Frustrating spins 1/2 and 5/2 on a 7-site fragment of the face-centred cubic lattice

Sites 1, 2, 3, 6, 7 have spin s = 5/2; sites 4, 5 have spin s = 1/2. H = Σ J Sᵢ·Sⱼ over 13 bonds:
J = 1 on 1–4, 2–5, 3–4, 3–5, 3–7, 4–6, 5–6
J = x on 1–2, 1–3, 2–3, 4–5, 4–7, 5–7
As x rises from 0, bound the first point x* at which the ground state's total spin changes.

Bounds are rounded outwards (lower ones down, upper ones up), and the intercepts and slopes of the states' lines are rounded up. Percentages come from the printed bounds.

Write H = A + xB. For x ≤ 0, Lieb–Mattis applies to the sublattices {1,2,3,6} and {4,5,7}, of spins 4×5/2 = 10 and 2×1/2 + 5/2 = 7/2, so S = 13/2. Let E be the lowest energy with S = 13/2, and F that of the other 13 sectors. Certified diagonalization (0.2 s) gives, at x = 0:
S | multiplets | energy ≥ | slope ⟨B⟩ ≤
5/2 | 426 | −15.035 | −3.708
7/2 | 466 | −15.402 | 0.144
9/2 | 450 | −15.748 | 5.123
11/2 | 394 | −16.077 | 11.199
13/2 | 314 | −16.393 | 18.359
15/2 | 226 | −15.314 | 15.442
17/2 | 146 | −13.572 | 14.402
19/2 | 85 | −10.930 | 14.834
The 6 sectors left out have energy ≥ −14.639.

Split B into solvable pieces, with S(…) summing spins:
  0.5 S(1,2,3)² ≥ 0.5×(1/2)×(3/2) = 0.375
  0.5 S(4,5,7)² ≥ 0.5×(3/2)×(5/2) = 1.875
Subtract the squares' s(s+1) terms, 2×8.75 + 1×0.75 = 18.25. So B ≥ 0.375 + 1.875 − 18.25 = −16. By Weyl, F ≥ −16.077 − 16x while E's state at x = 0 gives E ≤ −16.392 + 18.359x, so x* ≥ 0.315/34.359 ≥ 0.00916.

E and F are concave, so they lie above their chords and below their states' lines ⟨A⟩ + x⟨B⟩. The spin holds while one of E's lines is under F's chords, and has changed once one of F's lines is under E's chords. A coarse scan first finds the spin changed at x = 0.5, so start there.
x = 0.5: E ≥ −16.232 with line −11.797 − 8.867x, and F ≥ −18.295 (S = 1/2) with line −13.86 − 8.869x.
  −16.392 + 18.359x minus F's chord is −0.315 at 0 and 11.0825 at 0.5, so x* ≥ 0.5×0.315/11.3975 ≥ 0.013.
  −13.86 − 8.869x minus E's chord is 2.533 at 0 and −2.0625 at 0.5, so x* ≤ 0.5×2.533/4.5955 ≤ 0.28.
x = 0.1: E ≥ −14.76 with line −16.035 + 12.765x, and F ≥ −15.438 (S = 7/2) with line −15.336 − 1.012x.
  −16.392 + 18.359x minus F's chord is −0.315 at 0 and 0.8819 at 0.1, so x* ≥ 0.1×0.315/1.1969 ≥ 0.026.
  −15.336 − 1.012x minus E's chord is 1.057 at 0 and −0.6772 at 0.1, so x* ≤ 0.1×1.057/1.7342 ≤ 0.061.
x = 0.05: E ≥ −15.511 with line −16.345 + 16.697x, and F ≥ −15.544 (S = 11/2) with line −16.043 + 10.014x.
  −16.345 + 16.697x minus F's chord is −0.268 at 0 and 0.03385 at 0.05, so x* ≥ 0.05×0.268/0.30185 ≥ 0.0443.
  −16.043 + 10.014x minus E's chord is 0.35 at 0 and −0.0313 at 0.05, so x* ≤ 0.05×0.35/0.3813 ≤ 0.0459.
x = 0.045: E ≥ −15.5946 with line −16.3562 + 16.9273x, and F ≥ −15.5938 (S = 11/2) with line −16.0513 + 10.1706x.
  [0, 0.045] is safe: at worst, at 0.045, −15.5944 < −15.5938.
  −16.3562 + 16.9273x minus F's chord is −0.0006715 at 0.045 and 0.034165 at 0.05, so x* ≥ 0.045 + 0.005×0.0006715/0.0348365 ≥ 0.04509.
  −16.0513 + 10.1706x minus E's chord is 0.000977 at 0.045 and −0.03177 at 0.05, so x* ≤ 0.045 + 0.005×0.000977/0.032747 ≤ 0.04515.

So 0.04509 ≤ x* ≤ 0.04515. The width is 0.13% of the lower end, and Weyl's bound reached 20% of that end. To first order in x, S = 11/2 would cross at (−16.077 + 16.393)/(18.359 − 11.199) ≈ 0.0441. Classical spins start to cant near 0.0440. Further diagonalization finds a ground state with S = 11/2 at x = 0.0453; S = 1/2 at x = 0.5; S = 7/2 at x = 1, 1.5, 2, 3, 5 and 10.